A screened interlayer exciton

For layers 1 apart with screening length r₀ = 1, the attraction is modelled as v = ∫₀^∞ e^(−t) dt/√(r² + 1 + t²). In excitonic units the relative motion in the continuum plane has H = −½∇² + V, with V = −v. Enclose E, the second level with angular momentum m = 0.

Bounds are rounded outwards (lower ones down, upper ones up), and coefficients so as to lower each tangent and raise the parabola. Gaps and percentages come from the printed numbers.

Near 0, v ≈ 0.7546, and far out v ≈ 1/r − 1.5/r³. Since V ≥ −1/r, the Coulomb level with one node, n = 3/2, gives E ≥ −1²/(2·1.5²) = −2/9. V is convex in 1/r, so it lies above its tangent at r = 3.2, −0.0488 − 0.7421/r. Hence E ≥ −0.0488 − 0.7421²/(2·1.5²) ≥ −0.1712. V is concave in r², so it lies below the parabola −0.1539 + 0.0005572r² that touches at r = 9.5. Its frequency is ω = √0.0011144, so E ≤ −0.1539 + 3ω ≤ −0.0537.

Some values, each from the unrounded v:
r | r·v | V | tangent | parabola
0.2 | 0.149 | −0.744 | −3.76 | −0.154
0.7 | 0.456 | −0.652 | −1.11 | −0.154
2 | 0.802 | −0.401 | −0.420 | −0.152
3 | 0.888 | −0.296 | −0.296 | −0.149
5 | 0.951 | −0.190 | −0.197 | −0.140
7 | 0.973 | −0.139 | −0.155 | −0.127
10 | 0.986 | −0.0986 | −0.123 | −0.0982
20 | 0.996 | −0.0498 | −0.0859 | 0.0690
30 | 0.998 | −0.0333 | −0.0735 | 0.348

Temple's E ≥ ⟨H⟩ − variance/(ρ − ⟨H⟩) needs a floor ρ under all but two levels of m = 0. The tangent at r = 6.7, with n = 5/2, gives −0.008 − 0.9173²/(2·2.5²) ≥ −0.0754. That is used as ρ.

Lehmann's and Ritz's bounds from (1 + αr)exp(−αr), with a geometric sequence of α chosen afresh in each row. The moments (uncertified) are Ritz's, and the variance is that of the mixture with the highest Temple bound. Gaps are relative to the binding at the best upper bound.
functions | first α | ratio | ⟨r⟩ | ⟨v⟩ | variance | lower | upper | gap/binding | seconds, given the α
2 | 0.39 | 1.3 | 7.53 | 0.161 | 1.7e-4 | −0.1122 | −0.1066 | 0.052 | 0.1
3 | 0.33 | 2 | 7.39 | 0.168 | 5.6e-5 | −0.1088 | −0.1070 | 0.017 | 0.03
4 | 0.4 | 1.5 | 6.87 | 0.178 | 4.2e-6 | −0.10787 | −0.10773 | 0.0013 | 0.04
6 | 0.4 | 1.3 | 6.84 | 0.178 | 2.1e-7 | −0.1077491 | −0.1077435 | 5.2e-5 | 0.04
9 | 0.3 | 1.3 | 6.84 | 0.178 | 4.4e-8 | −0.1077458 | −0.1077445 | 1.2e-5 | 0.06
13 | 0.4 | 1.2 | 6.84 | 0.178 | 1.5e-10 | −0.1077445712 | −0.1077445668 | 4.1e-8 | 0.08

So −0.1077445712 ≤ E ≤ −0.1077445668. Half of the variance comes from r < 1.5 with two functions, and from r < 5.0 with 13. Relative to the binding energy, the earlier lower bounds fall short of the best upper one by 106% (Coulomb) and 59% (tangent).

Varying r₀:
r₀ | tangent | parabola | lower | upper
0.35 | −0.1888 | −0.0546 | −0.11795 | −0.11793
0.7 | −0.1796 | −0.0542 | −0.11246 | −0.11244
1 | −0.1712 | −0.0537 | −0.10775 | −0.10774
1.4 | −0.1604 | −0.0528 | −0.10198 | −0.10197
2.8 | −0.1316 | −0.0491 | −0.08642 | −0.08641